A particle on a graph of five sites and seven bonds with four leads

A particle hops with amplitude −1 along the bonds 1–2, 1–3, 1–4, 2–3, 2–4, 3–4, 4–5, and along semi-infinite chains: two at site 2, one at site 4 and one at site 5. The graph's sites have energies ε, and the chains' sites 0. Is the bottom of the spectrum, E₀, a bound state below the band edge −2?
  (a) ε = (1, −1, 1, 0, 0)
  (b) ε = (0, 0, 0, 0, 0)
  (c) ε = (2, 1, 0, 1, 0)
  (d) ε = (2, 1, 0, 0, 1)

Bounds are rounded outwards (lower ones down, upper ones up). Percentages come from the rounded numbers as printed.

(a) No hopping is positive, so for any positive ψ, H minus the ratios Hψ/ψ is a sum of squares. The least ratio is therefore a lower bound, even if ψ is not normalizable. Let ψ change by a factor x with each step out along a chain, where the ratio is then −x − 1/x. With x = 1/3 and ψ = (14, 27, 14, 20, 7), Hψ on the graph is
  14 − 27 − 14 − 20 = −47, −27 − 14 − 14 − 20 − 18 = −93, 14 − 14 − 27 − 20 = −47, −14 − 27 − 14 − 7 − 20/3 = −206/3, −20 − 7/3 = −67/3
The least ratio is −31/9 there and −10/3 outside, so E₀ ≥ −31/9 ≥ −3.4445.

For an upper bound, take x = 1/3 and ψ = (2, 4, 2, 3, 1). A chain at site i has the amplitudes ψᵢx, ψᵢx², …, which add ψᵢ²x²/(1 − x²) to the squared norm and −2ψᵢ²x/(1 − x²) to the energy. Over the chains Σψᵢ² = 42, so ⟨H⟩ = [−2(8 + 4 + 6 + 8 + 12 + 6 + 3) + 4 − 16 + 4 − 42·(3/4)]/[34 + 42·(1/8)] = −534/157 ≤ −3.4012. As that is below −2, the particle binds.

Hence −3.4445 ≤ E₀ ≤ −3.4012, a gap of 3.1% of the trial state's binding energy (3.4012 − 2 = 1.4012). Numerically (uncertified) E₀ ≈ −3.4024, so the lower bound has 97% of the slack.

(b) With x = 1/3 and ψ = (23, 27, 23, 27, 9), Hψ is
  −27 − 23 − 27 = −77, −23 − 23 − 27 − 18 = −91, −23 − 27 − 27 = −77, −23 − 27 − 23 − 9 − 9 = −91, −27 − 3 = −30
The least ratio is −91/27 there and −10/3 outside, so E₀ ≥ −91/27 ≥ −3.3704.

For an upper bound, take x = 1/3 and ψ = (5, 6, 5, 6, 2). Over the chains Σψᵢ² = 112, so ⟨H⟩ = [−2(30 + 25 + 30 + 30 + 36 + 30 + 12) − 112·(3/4)]/[126 + 112·(1/8)] = −47/14 ≤ −3.3571. As that is below −2, the particle binds.

Hence −3.3704 ≤ E₀ ≤ −3.3571, a gap of 0.98% of the trial state's binding energy (3.3571 − 2 = 1.3571). Numerically E₀ ≈ −3.3574, so the lower bound has 98% of the slack.

(c) With x = 1/2 and ψ = (11, 17, 17, 17, 8), Hψ is
  22 − 17 − 17 − 17 = −29, 17 − 11 − 17 − 17 − 17 = −45, −11 − 17 − 17 = −45, 17 − 11 − 17 − 17 − 8 − 17/2 = −89/2, −17 − 4 = −21
The least ratio is −45/17 there and −5/2 outside, so E₀ ≥ −45/17 ≥ −2.6471.

For an upper bound, take x = 1/2 and ψ = (4, 6, 6, 6, 3). Over the chains Σψᵢ² = 117, so ⟨H⟩ = [−2(24 + 24 + 24 + 36 + 36 + 36 + 18) + 32 + 36 + 36 − 117·(4/3)]/[133 + 117·(1/3)] = −112/43 ≤ −2.6046. As that is below −2, the particle binds.

Hence −2.6471 ≤ E₀ ≤ −2.6046, a gap of 7.0% of the trial state's binding energy (2.6046 − 2 = 0.6046). Numerically E₀ ≈ −2.6076, so the lower bound has 93% of the slack.

(d) With x = 5/12 and ψ = (13, 19, 20, 24, 7), Hψ is
  26 − 19 − 20 − 24 = −37, 19 − 13 − 20 − 24 − 95/6 = −323/6, −13 − 19 − 24 = −56, −13 − 19 − 20 − 7 − 10 = −69, 7 − 24 − 35/12 = −239/12
The least ratio is −23/8 there and −169/60 outside, so E₀ ≥ −23/8 = −2.875.

For an upper bound, take x = 2/5 and ψ = (5, 7, 7, 9, 3). Over the chains Σψᵢ² = 188, so ⟨H⟩ = [−2(35 + 35 + 45 + 49 + 63 + 63 + 27) + 50 + 49 + 9 − 188·(20/21)]/[213 + 188·(4/21)] = −1346/475 ≤ −2.8336. As that is below −2, the particle binds.

Hence −2.875 ≤ E₀ ≤ −2.8336, a gap of 5.0% of the trial state's binding energy (2.8336 − 2 = 0.8336). Numerically E₀ ≈ −2.8383, so the lower bound has 89% of the slack.